Critical couplings of the finite-range well r⁶(1 − r⁴) in two dimensions, from Birman–Schwinger traces

In the continuum in two dimensions, H = −∇² − g v(r) (ħ = 1, mass ½), with v(r) = r⁶(1 − r⁴) for r < 1 and v = 0 beyond. Bound states with |m| = 1 appear at couplings g₁ < g₂ < …. Bound the first two from the sums Tₙ = Σⱼ gⱼ⁻ⁿ, then repeat for |m| = 2 and for |m| = 3.

Bounds are rounded outwards (lower ones down, upper ones up). Percentages come from the printed numbers.

At zero energy the radial function is r f, with f″ + 3f′/r = −g v f and f(0) = 1. It joins 1/r at r = 1 when the Jost function D(g) = f(1) + f′(1)/2 vanishes. In f = Σ(−g)ⁿfₙ, with f₀ = 1, the step from v fₙ to fₙ₊₁ turns r^p into r^(p+2)/((p + 2)(p + 4)). With D = Σ(−g)ⁿdₙ, so that dₙ₊₁ = ∫₀¹ r v fₙ dr/2:

v f₀ = r⁶ − r¹⁰
f₁ = r⁸/80 − r¹²/168
d₁ = 1/16 − 1/24 = 1/48 ≈ 0.02083333
v f₁ = r¹⁴/80 − 31r¹⁸/1680 + r²²/168
f₂ = r¹⁶/23040 − 31r²⁰/739200 + r²⁴/104832
d₂ = 1/2560 − 31/67200 + 1/8064 = 43/806400 ≈ 0.00005332341
d₃ = 6059/116237721600, d₄ ≈ 2.681327×10⁻¹¹

Decimals are shown rounded, and later steps use unrounded values. D is the determinant Π(1 − g/gⱼ) of a positive kernel, so T₁ = d₁, T₂ = d₁T₁ − 2d₂, and so on by Newton's identities:

T₂ = 1/2304 − 43/403200 = 11/33600 ≈ 0.0003273810
T₃ = 11/1612800 − 43/38707200 + 6059/38745907200 = 947/161441280 ≈ 5.865910×10⁻⁶
T₄ ≈ 1.222065×10⁻⁷ − 1.745707×10⁻⁸ + 1.085957×10⁻⁹ − 1.072531×10⁻¹⁰ ≈ 1.057281×10⁻⁷

Positivity means Tₙ^(−1/n) < g₁ < Tₙ₋₁/Tₙ. By Bonferroni's inequalities, the first zero of D cut off at order n is a lower bound for odd n and an upper one for even n. A validated node count gives 55.456976 < g₁ < 55.456977, and brackets give each printed bound's relative error, from the middle of that interval.

n | Tₙ^(−1/n) | Tₙ₋₁/Tₙ | zero at order n
1 | 48.0 (13%) | none | 48.0 (13%)
2 | 55.26 (0.36%) | 63.7 (15%) | 56.04 (1.1%)
3 | 55.4482 (0.016%) | 55.82 (0.65%) | 55.440 (0.031%)
4 | 55.45649 (0.00088%) | 55.482 (0.045%) | 55.45727 (0.00053%)

Four traces also define a 2×2 Ritz problem, (T₁ − gT₂)(T₃ − gT₄) = (T₂ − gT₃)², or g² − 1380.591g + 73500.28 = 0. Its roots G₁ ≈ 55.4667 and G₂ ≈ 1325.1 give g₁ ≤ 55.4667, 2.6 times closer than T₃/T₄, and g₂ ≤ 1326. Taking G₂⁻⁴ ≈ 3.24×10⁻¹³ out of T₄ gives g₁ ≥ 55.45653, barely above 55.45649. Taking G₁⁻² ≈ 0.00032504 out of T₂ gives g₂ ≥ 653, which is 9.9% below the node count's g₂ ≈ 724.48.

For |m| = 2, the divisor is (p + 2)(p + 6) and D = f(1) + f′(1)/4:
v f₀ = r⁶ − r¹⁰
f₁ = r⁸/96 − r¹²/192
d₁ = 1/32 − 1/48 = 1/96 ≈ 0.01041667
v f₁ = r¹⁴/96 − r¹⁸/64 + r²²/192
f₂ = r¹⁶/30720 − r²⁰/30720 + r²⁴/129024
d₂ = 1/6144 − 1/5120 + 1/18432 = 1/46080 ≈ 0.00002170139
d₃ = 1/53084160, d₄ = 1/112113745920
T₂ = 1/9216 − 1/23040 = 1/15360 ≈ 0.00006510417
T₃ = 1/1474560 − 1/4423680 + 1/17694720 = 1/1966080 ≈ 5.086263×10⁻⁷
T₄ = 1/188743680 − 1/707788800 + 1/5096079360 − 1/28028436480 = 7/1730150400 ≈ 4.045891×10⁻⁹
Then g² − 1920g + 225280 = 0, so 125.385 ≤ g₁ ≤ 125.55 and, from T₂, 777 ≤ g₂ ≤ 1795.

For |m| = 3, the divisor is (p + 2)(p + 8) and D = f(1) + f′(1)/6:
v f₀ = r⁶ − r¹⁰
f₁ = r⁸/112 − r¹²/216
d₁ = 1/48 − 1/72 = 1/144 ≈ 0.006944444
v f₁ = r¹⁴/112 − 41r¹⁸/3024 + r²²/216
f₂ = r¹⁶/39424 − 41r²⁰/1572480 + r²⁴/155520
d₂ = 1/10752 − 41/362880 + 1/31104 = 53/4354560 ≈ 0.00001217115
d₃ ≈ 9.485138×10⁻⁹, d₄ ≈ 4.155078×10⁻¹²
T₂ = 1/20736 − 53/2177280 = 13/544320 ≈ 0.00002388301
T₃ = 13/78382080 − 53/627056640 + 17861/627683696640 = 4307/39230231040 ≈ 1.097878×10⁻⁷
T₄ ≈ 7.6241514×10⁻¹⁰ − 2.9068368×10⁻¹⁰ + 6.586902×10⁻¹¹ − 1.662031×10⁻¹¹ ≈ 5.209802×10⁻¹⁰
Then g² − 2558.607g + 493340.8 = 0, so 209.315 ≤ g₁ ≤ 210.07 and, from T₂, 905 ≤ g₂ ≤ 2349.

In these two cases node counts give g₁ ≈ 125.398 and 209.388, and g₂ ≈ 895.63 and 1079.7, so g₂/g₁ goes from 13.1 to 7.14 and 5.16. Bargmann's 1/T₁ now falls short of g₁ by 23% and 31%, and T₂^(−1/2) by 1.2% and 2.3%. Since 210.07 < 653, the first |m| = 3 level binds before the second |m| = 1 level.